Proving the ground-state spin of a seven-site cluster with 17 bonds as a site energy varies

The seven sites have one orbital each, and the 17 bonds are 1–2–…–7, 1–3, 1–5, 1–6, 1–7, 2–5, 2–6, 2–7, 3–7, 4–6, 4–7 and 5–7. The Hamiltonian is H = −t Σ hᵢⱼ + Σ εᵢnᵢ + U Σ nᵢ↑nᵢ↓, where hᵢⱼ = Σσ (c†ᵢσ cⱼσ + h.c.) hops along a bond. Here t = 1 and U = 4, so energies are in units of t. The site energy εᵢ is −1 on sites 1, 2, 5 and 6, and 0 elsewhere.

Let H(λ) be this Hamiltonian with the energy of site 7 lowered by λ. E(S) is the finite model's lowest energy with four electrons and total spin S. Which spin is lowest at each point of 1 ≤ λ ≤ 6?

Lower bounds are rounded down (after a tiny safety margin that can shift even round values), intervals where the spin is proved are rounded inwards, and those that contain a crossing outwards. Percentages come from the printed intervals.

Values on a grid prove nothing in between, but each E is a minimum of functions linear in λ, and so is concave. It therefore lies above the chord through any two lower bounds, between their points, and below the straight line ⟨H(λ)⟩ of any one trial state, whose slope is that state's occupation of the shifted sites, with a minus sign. The lower bounds below come from verified Cholesky factorizations (the numbers of multiplets are 196 for S = 0 and 210 for S = 1; 0.7 s in all), and the lines from the lowest state at each point, rounded upwards.

λ | E(0) ≥ | line above E(0) | E(1) ≥ | line above E(1) | other spins ≥
1 | −12.1079 | −11.6579 − 0.4499λ | −12.0160 | −11.5088 − 0.5071λ | −7.4837
2 | −12.6261 | −11.4222 − 0.6019λ | −12.6155 | −11.2027 − 0.7063λ | −8.0001
2.1 | −12.6874 | −11.3765 − 0.6242λ | −12.6873 | −11.1526 − 0.7308λ | −8.1001
2.4 | −12.8863 | −11.1931 − 0.7054λ | −12.9179 | −10.9819 − 0.8066λ | −8.4001
3 | −13.3723 | −10.6165 − 0.9185λ | −13.4463 | −10.5939 − 0.9507λ | −9.0001
4 | −14.4256 | −9.7918 − 1.1584λ | −14.4876 | −10.0218 − 1.1164λ | −10.0001
4.6 | −15.1523 | −9.33 − 1.2657λ | −15.1785 | −9.7297 − 1.1844λ | −10.6001
4.85 | −15.4749 | −9.0916 − 1.3161λ | −15.4778 | −9.6083 − 1.2101λ | −10.8501
5 | −15.6748 | −8.9284 − 1.3492λ | −15.6605 | −9.534 − 1.2252λ | −11.0001
6 | −17.1546 | −7.4326 − 1.6203λ | −16.9358 | −8.98 − 1.3259λ | −12.0001

The lines above E(0) from λ = 5 and 6 meet at λ ≈ 5.5175, at a height of −16.3726. The nearest rival chord, under E(1), is at −16.3205 there and clears both ends too, so S = 0 on that whole interval. Between λ = 5 and 4.85, the chord under E(1) minus the line −8.9284 − 1.3492λ above E(0) goes from 0.0139 to −0.00578, which gives S = 0 from 5 down to 4.895. Between λ = 4.85 and 5, the chord under E(0) minus the line −9.6083 − 1.2101λ above E(1) goes from 0.002385 to −0.0160, which gives S = 1 from 4.85 up to 4.869. The points were chosen one at a time, each near the middle of a long stretch that was still open. Using every interval's chords and the lines from its two ends, they decide this much:

point added | proved | share of the range left open
1 and 6 | S = 0 on (1, 1.17) and (5.66, 6) | 90%
4 | S = 0 on (1, 1.24) and (5.45, 6); S = 1 on (3.83, 4.24) | 76%
2 | S = 0 on (1, 2.03) and (5.45, 6); S = 1 on (3.72, 4.24) | 58%
3 | S = 0 on (1, 2.04) and (5.45, 6); S = 1 on (2.64, 4.24) | 36%
5 | S = 0 on (1, 2.04) and (4.93, 6); S = 1 on (2.64, 4.46) | 21%
2.4 | S = 0 on (1, 2.06) and (4.93, 6); S = 1 on (2.2, 4.46) | 12%
4.6 | S = 0 on (1, 2.06) and (4.91, 6); S = 1 on (2.2, 4.81) | 4.8%
2.1 | S = 0 on (1, 2.1) and (4.904, 6); S = 1 on (2.102, 4.817) | 1.8%
4.85 | S = 0 on (1, 2.1) and (4.882, 6); S = 1 on (2.102, 4.869) | 0.30%

The singlet and the triplet cross somewhere in 2.100 ≤ λ ≤ 2.102. At λ = 2.1 their lines' slopes are −0.6242 and −0.7308, so raising λ favours the triplet. The triplet and the singlet cross somewhere in 4.869 ≤ λ ≤ 4.882. At λ = 4.85 their lines' slopes are −1.2101 and −1.3161, so raising λ favours the singlet.